Building a superpotential for the Cornell potential for charmonium, one function at a time

In the continuum in three dimensions, H = −0.625∇² + V(r), in GeV and GeV⁻¹, for two quarks of mass 1.6, with V(r) = −0.25/r + 0.15r. Bound the lowest level E with ℓ = 0 and with ℓ = 1 by factorizing H. Errors are relative to the kinetic energy.

Bounds are rounded outwards (lower ones down, upper ones up). Errors come from the printed numbers, unless stated otherwise.

For ℓ = 0 and any φ(r), let A = d/dr − 1/r + φ. On reduced radial functions H = 0.625A†A + L, where L = V + 0.625(φ′ + 2φ/r − φ²), so E ≥ inf L (Barta), as A†A ≥ 0. If the solution of Au = 0 has a finite norm and energy, it gives the upper bound ⟨L⟩. Maximizing inf L is a convex problem. Of 32 candidate terms, each step adds the one that does best and can be rounded and proved in interval arithmetic, with near ties going to the shorter formula. A few of the others, picked by rank, are compared with it, using unrounded and uncertified optima. The tables give each step's bounds, L at a few radii, and the time to round and prove the lower bound. Errors are measured from the middle of the node count's interval.

1. Alone, √(0.5 + r) leaves an error of 11%. Using a constant instead would make it 4.1 times as large, and using 1/(10 + r) instead would make it 5.3 times as large. With φ = 0.37√(0.5 + r), L = −0.25/r − 0.04278125 + 0.0644375r + 0.4625√(0.5 + r)/r + 0.115625/√(0.5 + r) ≥ 0.399, tightest at r ≈ 1.9. Here u = r exp(−37(0.5 + r)^(3/2)/150).
2. Adding r/√(100 + r²) removes 93% of the error. That gain would be 95% as large with r/(100 + r²), 60% with a constant and under 1% with 1/r. With φ = 0.283√(0.5 + r) + 0.684r/√(100 + r²), L = −0.25/r − 0.0250278125 + 0.099944375r + 0.35375√(0.5 + r)/r + 0.0884375/√(0.5 + r) − 0.241965r√(0.5 + r)/√(100 + r²) + 1.2825/√(100 + r²) − 0.29241r²/(100 + r²) − 0.4275r²/(100 + r²)^(3/2) ≥ 0.4229, tightest at r ≈ 1.6 and 5.4. Here u = r exp(−283(0.5 + r)^(3/2)/1500 − 0.684√(100 + r²)).
3. Adding r e^(−2r) removes 78% of the error. That gain would be 84% as large with r e^(−r²), 3.1% with √(10 + r) and under 1% with √r. With φ = 0.285√(0.5 + r) + 0.67r/√(100 + r²) − 0.0357r e^(−2r), φ′ = 0.1425/√(0.5 + r) + 67/(100 + r²)^(3/2) + 0.0357(2r − 1)e^(−2r) and L ≥ 0.4242, tightest at r ≈ 0.32 and 1.9.
4. Adding r e^(−r) removes 52% of the error. That gain would be 91% as large with r e^(−0.25r²). With φ = 0.291√(0.5 + r) + 0.6373r/√(100 + r²) − 0.035r e^(−2r) − 0.0113r e^(−r), φ′ = 0.1455/√(0.5 + r) + 63.73/(100 + r²)^(3/2) + 0.035(2r − 1)e^(−2r) + 0.0113(r − 1)e^(−r) and L ≥ 0.42439, tightest at r ≈ 0.65, 1.9 and 4.2.
5. Adding a constant removes 59% of the error. That gain would be 101% as large with e^(−0.1r) (a longer formula, which leaves nearly the same error). With φ = 0.317√(0.5 + r) + 0.5534r/√(100 + r²) − 0.02r e^(−2r) − 0.0161r e^(−r) − 0.024105, φ′ = 0.1585/√(0.5 + r) + 55.34/(100 + r²)^(3/2) + 0.02(2r − 1)e^(−2r) + 0.0161(r − 1)e^(−r) and L ≥ 0.424491, tightest at r ≈ 0.69, 1.6 and 3.7.

A validated node count gives 0.424562339 < E < 0.424562340, with a kinetic energy near 0.242.
step | lower | error | upper | error | L(0.3) | L(1.2) | L(2.1) | L(3.3) | L(6) | time
1 | 0.399 | 11% | 0.4256 | 0.43% | 0.651 | 0.417 | 0.400 | 0.427 | 0.544 | 10 ms
2 | 0.4229 | 0.69% | 0.4245654 | 0.0013% | 0.4466 | 0.4238 | 0.4235 | 0.4246 | 0.4235 | 40 ms
3 | 0.4242 | 0.15% | 0.424562415 | 0.000031% | 0.42425 | 0.42480 | 0.42424 | 0.42475 | 0.42553 | 80 ms
4 | 0.42439 | 0.071% | 0.42456254 | 0.000083% | 0.42836 | 0.42457 | 0.42441 | 0.42452 | 0.42698 | 0.1 s
5 | 0.424491 | 0.029% | 0.42456257 | 0.000095% | 0.425190 | 0.424509 | 0.424514 | 0.424512 | 0.42809 | 0.1 s

Refitting without one term multiplies the final unrounded error by 28 (√(0.5 + r)), 21 (r/√(100 + r²)), 6.5 (r e^(−2r)), 4.8 (r e^(−r)) and 2.4 (a constant). At step 4 the dual optimum (uncertified), the lowest-energy distribution that these terms can't rule out, puts probabilities 0.1410, 0.6540 and 0.2050 at r ≈ 0.6759, 1.925 and 4.197. Its ⟨r⟩ ≈ 2.21 and ⟨V⟩ ≈ 0.183 compare with the true 2.22 and 0.183.

For ℓ = 1, L = V + 0.625(φ′ + 4φ/r − φ²).

1. Alone, √(1 + r) leaves an error of 12%. Using a constant instead would make it 2.4 times as large, and using 1/(10 + r) instead would make it 3.3 times as large. With φ = 0.33√(1 + r), L = −0.25/r − 0.0680625 + 0.0819375r + 0.825√(1 + r)/r + 0.103125/√(1 + r) ≥ 0.694, tightest at r ≈ 3.2. Here u = r² exp(−0.22(1 + r)^(3/2)).
2. Adding e^(−0.1r) removes 96% of the error. That gain would be 99% as large with r/√(100 + r²). With φ = 0.441√(1 + r) − 0.341e^(−0.1r), L = −0.25/r − 0.121550625 + 0.028449375r + 1.1025√(1 + r)/r + 0.18797625√(1 + r)e^(−0.1r) − 0.8525e^(−0.1r)/r + 0.0213125e^(−0.1r) + 0.1378125/√(1 + r) − 0.072675625e^(−0.2r) ≥ 0.728, tightest at r ≈ 3.5. Here u = r² exp(−0.294(1 + r)^(3/2) − 3.41e^(−0.1r)).
3. Adding 1/r removes 86% of the error. That gain would be 97% as large with r/(4 + r²). With φ = 0.4447√(1 + r) − 0.3548e^(−0.1r) + 0.0018/r, L = 0.003372975/r² − 0.25/r − 0.12359880625 + 0.02640119375r + 1.110749425√(1 + r)/r + 0.19722445√(1 + r)e^(−0.1r) − 0.8862017e^(−0.1r)/r + 0.022175e^(−0.1r) + 0.13896875/√(1 + r) − 0.0786769e^(−0.2r) ≥ 0.72924, tightest at r ≈ 2.8 and 7.0.

A validated node count gives 0.729439357 < E < 0.729439359, with a kinetic energy near 0.299.
step | lower | error | upper | error | L(1) | L(2.2) | L(3.3) | L(4.7) | L(7) | time
1 | 0.694 | 12% | 0.7325 | 1.0% | 1.004 | 0.727 | 0.695 | 0.726 | 0.840 | 9 ms
2 | 0.728 | 0.48% | 0.7294444 | 0.0017% | 0.7425 | 0.7301 | 0.7281 | 0.7288 | 0.7323 | 40 ms
3 | 0.72924 | 0.067% | 0.729439428 | 0.000023% | 0.73143 | 0.72939 | 0.72930 | 0.72946 | 0.72926 | 60 ms

At step 3 the dual optimum (uncertified), the lowest-energy distribution that these terms can't rule out, puts probabilities 0.003, 0.839 and 0.158 at r ≈ 0.336, 2.76 and 6.97. Its ⟨r⟩ ≈ 3.42 and ⟨V⟩ ≈ 0.429 compare with the true 3.43 and 0.430.

These factorizations alone put the excitation energy between 0.30467 and 0.30495.